H₅⁴⁺ as a regular pentagon, lowest π state: a lower bound from the local energy of a combination of Slater functions

An electron moves around these fixed nuclei, with positions (x, y, z) in bohr:
  1: charge 1 at (3.06, 0, 0)
  2: charge 1 at (0.95, 2.91, 0)
  3: charge 1 at (−2.48, 1.8, 0)
  4: charge 1 at (−2.48, −1.8, 0)
  5: charge 1 at (0.95, −2.91, 0)
E is the lowest level that is odd in z. In atomic units, without the constant repulsion between the nuclei, H = −∇²/2 + V, where V is the sum over the nuclei of −(charge)/(distance from the nucleus). The lowest such state is χ = z times a positive function, as it has no nodes beyond those that its symmetry forces. Since ∇²χ = 0, ∇²(χf) = χΔf, where Δf = ∇²f + 2∇χ·∇f/χ.
A variational calculation with many Gaussians gives E ≈ −1.0217 (computed). The task is to prove a lower bound without a basis set.

Terms that are alike share a coefficient, and are written as sums:
  Σ is over all the nuclei
  Σ_K is over the pairs (1, 2), (1, 5), (2, 3), (3, 4) and (4, 5), 3.6 apart
Inside a sum, a is the electron's distance from the first nucleus and b from the second. So |∇a| = 1 and Δa = 4/a, and c = ∇a·∇b is the cosine of the angle between the directions to the two nuclei. Also r² = x² + y² + z².

For a positive function P, which may have cusps but no kink across a surface, the local energy of φ = χP is
  W = Hφ/φ = V − ΔP/(2P).
For any state ψ of this symmetry, integration by parts gives ⟨ψ|H − W|ψ⟩ = ∫|∇ψ − ψ∇φ/φ|²/2 ≥ 0, so E ≥ inf W (Barta's inequality). If P is a linear combination of fixed functions, W ≥ a given bound is one linear constraint on the coefficients for each point, so the best bound comes from linear programs, and needs no integrals. Only a few constraints are active. Adding a multiple of f to P changes W at the rate ((V − W)f − Δf/2)/P. The sum of these rates, weighted by the active constraints' Lagrange multipliers, is the rate at which the best bound starts to change, so it gives the coefficient's sign. The exception is an f that outgrows P far away, as a negative coefficient would then make P negative. Limits are for ε → 0⁺. Where W diverges, the constraint is that its leading coefficient is not negative, and the rates are those of that coefficient. The rates use the printed coefficients. Multipliers and optimized values are only computed. The multipliers add up to 1, apart from those where W diverges, and negligible ones are left out. “Proved” means that P > 0 and W ≥ the bound were verified for all configurations by interval arithmetic on boxes, with 1/r as a coordinate far away, and with each pole bounded through its coefficient. Proved bounds are rounded down, and the gaps and their percentages come from the bounds and E as printed.

Far away, W tends to −k²/2 if P falls off as exp(−kr), so the bound can only approach E if k ≤ √(−2E) ≈ 1.43. Start with equal orbitals on all the nuclei, P = Σ(exp(−1.3a)). At a nucleus, W has a pole with coefficient 2.6/P minus the charge. For one nucleus of each kind:
  nucleus 1: P ≈ 1.020, coefficient 1.549
No pole is negative, and E ≥ −1.63 is proved, which leaves a gap of 0.61 to the computed E. W is lowest at (0, 0, 0), 3.1 from nuclei 1, 2, 3, 4 and 5, which is constraint (1).

Each new term comes from a scan of simple ones, with exponents and constants sized from the variational calculation. Every candidate in turn is added, with all the coefficients roughly optimized, and is set aside if that fails or makes them very large. One of the rest is picked by how close its bound comes to the computed E, with a penalty for a long formula. The other candidates shown are sampled afterwards, favouring those that gain, but leaving out any that beat it or nearly tie. Pairs of the candidates shown are tried too, though some may be skipped. A pair is kept only if it looks clearly better than those tried that include the term picked and have no tiny coefficient. The search also tries dropping a term that it added earlier. These tries are reported only when they are adopted.

Round 1. About 30 candidates are tried for a term βf, including these:
  f = exp(−1.3√(5 + r²)), Δf = (1.69r²/(5 + r²) + 1.3r²/((5 + r²)√(5 + r²)) − 6.5/√(5 + r²)) exp(−1.3√(5 + r²)).
  f = exp(−2√(5 + r²)), Δf = (4r²/(5 + r²) + 2r²/((5 + r²)√(5 + r²)) − 10/√(5 + r²)) exp(−2√(5 + r²)).
  f = z² exp(−1.3√(5 + r²))/(5 + r²), Δf = (6/(5 + r²) − 11.7z²/((5 + r²)√(5 + r²)) − 18z²/(5 + r²)² + 1.69r²z²/(5 + r²)² + 6.5r²z²/((5 + r²)²√(5 + r²)) + 8r²z²/(5 + r²)³) exp(−1.3√(5 + r²)).
  f = Σ(exp(−1.3a)/(10 + a)), Δf = Σ((−5.2/(a(10 + a)) + 1.69/(10 + a) − 4/(a(10 + a)²) + 2.6/(10 + a)² + 2/(10 + a)³) exp(−1.3a)).
With all the coefficients optimized again:
  f | rate at (1) | best β | bound
  exp(−1.3√(5 + r²)) | 0.85 | 4.7 | −1.22
  exp(−2√(5 + r²)) | 0.27 | 9.3 | −1.38
  z² exp(−1.3√(5 + r²))/(5 + r²) | −0.35 | −0.14 | −1.60
  Σ(exp(−1.3a)/(10 + a)) | −0.0042 | −8.8 | −1.51
Keep exp(−1.3√(5 + r²)), so that P = Σ(exp(−1.3a)) + β exp(−1.3√(5 + r²)).
With β = 5, E ≥ −1.218 is proved, which leaves a gap of 0.20.
At the optimum, the active constraint is:
  (1) (1.75, 1.27, 0.09), 1.8 from nuclei 1 and 2: multiplier 1

Round 2. About 30 candidates are tried for a term γf, including these:
  f = exp(−2√(5 + r²)).
  f = Σ(a exp(−1.3a)), Δf = Σ((4/a − 7.8 + 1.69a) exp(−1.3a)). It outgrows P far away, so γ ≥ 0.
  f = Σ(a² exp(−4a)), Δf = Σ((10 − 32a + 16a²) exp(−4a)).
  f = Σ_K((a − b) exp(−1.3a) + (b − a) exp(−1.3b)), Δf = Σ_K((4/a − 5.2(a − b)/a − 4/b + 2.6(c − 1) + 1.69(a − b)) exp(−1.3a) + (−4/a + 4/b − 5.2(b − a)/b + 2.6(c − 1) + 1.69(b − a)) exp(−1.3b)).
  f = Σ(a³ exp(−1.3a)), Δf = Σ((18a − 13a² + 1.69a³) exp(−1.3a)). It outgrows P far away, so γ ≥ 0.
  f = Σ_K(ab exp(−0.65a − 0.65b)), Δf = Σ_K((4a/b + 4b/a − 1.3a(3 + c) − 1.3b(3 + c) + 2c + 0.845ab(1 + c)) exp(−0.65a − 0.65b)). It outgrows P far away, so γ ≥ 0.
With all the coefficients optimized again:
  f | rate at (1) | best γ | bound
  exp(−2√(5 + r²)) | −0.00038 | −27 | −1.210
  Σ(a exp(−1.3a)) | 0.10 | 0.73 | −1.185
  Σ(a² exp(−4a)) | −0.020 | −3.9 | −1.170
  Σ_K((a − b) exp(−1.3a) + (b − a) exp(−1.3b)) | 1.6 | 0.099 | −1.131
  Σ(a³ exp(−1.3a)) | −3.1 | no gain (meaning under about 1% of what is left to gain)
  Σ_K(ab exp(−0.65a − 0.65b)) | −0.34 | no gain
Keep Σ_K((a − b) exp(−1.3a) + (b − a) exp(−1.3b)), so that P = Σ(exp(−1.3a)) + β exp(−1.3√(5 + r²)) + γ Σ_K((a − b) exp(−1.3a) + (b − a) exp(−1.3b)).
With γ = 0.099 and β = 6, E ≥ −1.131 is proved, which leaves a gap of 0.11.
At the optimum, the active constraints are:
  (1) (2.1, 1.5, 2.9), 3.4 from nuclei 1 and 2: multiplier 1
  (2) (ε − 2.48, 1.8, 0), on nucleus 3: the coefficient of 1/ε in W, multiplier 0.013

Round 3. So far k = 1.3. Try other values in P = Σ(exp(−ka)) + β exp(−k√(5 + r²)) + γ Σ_K((a − b) exp(−ka) + (b − a) exp(−kb)), optimizing the coefficients for each:
  k = 1: −1.142
  k = 1.1: −1.098
  k = 1.2: −1.095
  k = 1.3: −1.131
  k = 1.4: −1.196
Keep k = 1.2, so that P = Σ(exp(−1.2a)) + β exp(−1.2√(5 + r²)) + γ Σ_K((a − b) exp(−1.2a) + (b − a) exp(−1.2b)).
With γ = 0.094 and β = 4, E ≥ −1.096 is proved, which leaves a gap of 0.074.
At the optimum, the active constraints are:
  (1) (1.7, 1.3, 2), 2.7 from nuclei 1 and 2: multiplier 1
  (2) (ε − 2.48, 1.8, 0), on nucleus 3: the coefficient of 1/ε in W, multiplier 0.024

Round 4. About 30 candidates are tried for a term δf, including these:
  f = Σ_K(exp(−a − b)), Δf = Σ_K((−4/a − 4/b + 2 + 2c) exp(−a − b)).
  f = Σ_K(exp(−0.6a − 0.6b)/(a + b)), Δf = Σ_K((−2.4/(a(a + b)) − 2.4/(b(a + b)) + 0.72(1 + c)/(a + b) − 4/(a(a + b)²) − 4/(b(a + b)²) + 2.4(1 + c)/(a + b)² + 4(1 + c)/(a + b)³) exp(−0.6a − 0.6b)).
  f = Σ_K(b exp(−1.2a) + a exp(−1.2b)), Δf = Σ_K((4/b − 4.8b/a + 1.44b − 2.4c) exp(−1.2a) + (4/a − 4.8a/b + 1.44a − 2.4c) exp(−1.2b)). It outgrows P far away, so δ ≥ 0.
  f = Σ(a² exp(−4a)).
  f = exp(−2√(5 + r²)).
One more from the sample is left out, because its weighted sum of rates is unreliable.
With all the coefficients optimized again:
  f | rates at (1), (2) | weighted sum | best δ | bound
  Σ_K(exp(−a − b)) | −0.00418, 0.135 | −0.00094 | no gain
  Σ_K(exp(−0.6a − 0.6b)/(a + b)) | 0.00055, 0.12 | 0.0034 | 0.49 | −1.094
  Σ_K(b exp(−1.2a) + a exp(−1.2b)) | −0.78, 25 | −0.18 | no gain
  Σ(a² exp(−4a)) | −0.0073, −0.000037 | −0.0073 | −0.41 | −1.092
  exp(−2√(5 + r²)) | −0.0017, −0.0013 | −0.0017 | −12 | −1.077
Keep exp(−2√(5 + r²)), so that P = Σ(exp(−1.2a)) + β exp(−1.2√(5 + r²)) + γ Σ_K((a − b) exp(−1.2a) + (b − a) exp(−1.2b)) + δ exp(−2√(5 + r²)).
With δ = −12, γ = 0.093 and β = 5.4, E ≥ −1.078 is proved, which leaves a gap of 0.056.
At the optimum, the active constraints are:
  (1) (1.7, 1.3, 1.6), 2.4 from nucleus 2: multiplier 0.67
  (2) (1.35, 0.98, 0), 2.0 from nuclei 1 and 2: multiplier 0.33
  (3) (ε − 2.48, 1.8, 0), on nucleus 3: the coefficient of 1/ε in W, multiplier 0.034

Round 5. About 25 candidates are tried for a term ηf, including these:
  f = Σ_K(exp(−0.6a − 0.6b)/(a + b)).
  f = Σ_K(exp(−0.6a − 1.2b) + exp(−1.2a − 0.6b)), Δf = Σ_K((−2.4/a − 4.8/b + 1.8 + 1.44c) exp(−0.6a − 1.2b) + (−4.8/a − 2.4/b + 1.8 + 1.44c) exp(−1.2a − 0.6b)).
  f = r² exp(−1.2√(5 + r²)), Δf = (10 + 1.44r⁴/(5 + r²) + 1.2r⁴/((5 + r²)√(5 + r²)) − 10.8r²/√(5 + r²)) exp(−1.2√(5 + r²)). It outgrows P far away, so η ≥ 0.
  f = z² exp(−2√(5 + r²)), Δf = (6 + 4r²z²/(5 + r²) + 2r²z²/((5 + r²)√(5 + r²)) − 18z²/√(5 + r²)) exp(−2√(5 + r²)).
  f = Σ(a exp(−1.2a)), Δf = Σ((4/a − 7.2 + 1.44a) exp(−1.2a)). It outgrows P far away, so η ≥ 0.
  f = Σ_K(b² exp(−1.2a) + a² exp(−1.2b)), Δf = Σ_K((10 − 4.8b²/a + 1.44b² − 4.8bc) exp(−1.2a) + (10 − 4.8a²/b + 1.44a² − 4.8ac) exp(−1.2b)). It outgrows P far away, so η ≥ 0.
  f = z² exp(−1.2√(5 + r²))/(5 + r²), Δf = (6/(5 + r²) − 10.8z²/((5 + r²)√(5 + r²)) − 18z²/(5 + r²)² + 1.44r²z²/(5 + r²)² + 6r²z²/((5 + r²)²√(5 + r²)) + 8r²z²/(5 + r²)³) exp(−1.2√(5 + r²)).
With all the coefficients optimized again:
  f | rates at (1), (2), (3) | weighted sum | best η | bound
  Σ_K(exp(−0.6a − 0.6b)/(a + b)) | 0.010, 0.045, 0.11 | 0.025 | 1.1 | −1.072
  Σ_K(exp(−0.6a − 1.2b) + exp(−1.2a − 0.6b)) | 0.011, 0.097, 0.77 | 0.066 | 0.19 | −1.074
  r² exp(−1.2√(5 + r²)) | −0.029, −0.26, −0.25 | −0.11 | no gain
  z² exp(−2√(5 + r²)) | −0.0043, −0.035, 0 | −0.014 | −3.4 | −1.060
  Σ(a exp(−1.2a)) | −0.032, −0.24, −5.1 | −0.27 | no gain
  Σ_K(b² exp(−1.2a) + a² exp(−1.2b)) | −5.2, −8.7, 84 | −3.5 | no gain
  z² exp(−1.2√(5 + r²))/(5 + r²) | −0.0071, −0.042, 0 | −0.019 | −4.3 | −1.057
Keep z² exp(−1.2√(5 + r²))/(5 + r²), so that P = Σ(exp(−1.2a)) + β exp(−1.2√(5 + r²)) + γ Σ_K((a − b) exp(−1.2a) + (b − a) exp(−1.2b)) + δ exp(−2√(5 + r²)) + ηz² exp(−1.2√(5 + r²))/(5 + r²).
With η = −4, δ = −35, γ = 0.09 and β = 11, E ≥ −1.059 is proved, which leaves a gap of 0.037.

Round 6. About 25 candidates are tried for a term ζf, including these:
  f = Σ_K(exp(−0.6a − 0.6b)), Δf = Σ_K((−2.4/a − 2.4/b + 0.72(1 + c)) exp(−0.6a − 0.6b)).
  f = z² exp(−1.2√(20 + r²))/(20 + r²), Δf = (6/(20 + r²) − 10.8z²/((20 + r²)√(20 + r²)) − 18z²/(20 + r²)² + 1.44r²z²/(20 + r²)² + 6r²z²/((20 + r²)²√(20 + r²)) + 8r²z²/(20 + r²)³) exp(−1.2√(20 + r²)).
  f = Σ_K(ab exp(−a − b)), Δf = Σ_K((4a/b + 4b/a − 6a − 6b + 2c + 2ab − 2ac − 2bc + 2abc) exp(−a − b)).
  f = Σ_K(exp(−a − b)).
With all the coefficients optimized again:
  f | best ζ | bound
  Σ_K(exp(−0.6a − 0.6b)) | 0.73 | −1.047
  z² exp(−1.2√(20 + r²))/(20 + r²) | no gain
  Σ_K(ab exp(−a − b)) | 0.24 | −1.053
  Σ_K(exp(−a − b)) | no gain
Keep Σ_K(exp(−0.6a − 0.6b)), so that P = Σ(exp(−1.2a)) + β exp(−1.2√(5 + r²)) + γ Σ_K((a − b) exp(−1.2a) + (b − a) exp(−1.2b)) + δ exp(−2√(5 + r²)) + ηz² exp(−1.2√(5 + r²))/(5 + r²) + ζ Σ_K(exp(−0.6a − 0.6b)).
With ζ = 0.7, η = −8, δ = −71, γ = 0.085 and β = 21.7, E ≥ −1.048 is proved, which leaves a gap of 0.026.

In all, P = Σ(exp(−1.2a)) + 21.7 exp(−1.2√(5 + r²)) + 0.085 Σ_K((a − b) exp(−1.2a) + (b − a) exp(−1.2b)) − 71 exp(−2√(5 + r²)) − 8z² exp(−1.2√(5 + r²))/(5 + r²) + 0.7 Σ_K(exp(−0.6a − 0.6b))
gives E ≥ −1.048. The gap is 2.6% of the binding energy, −E.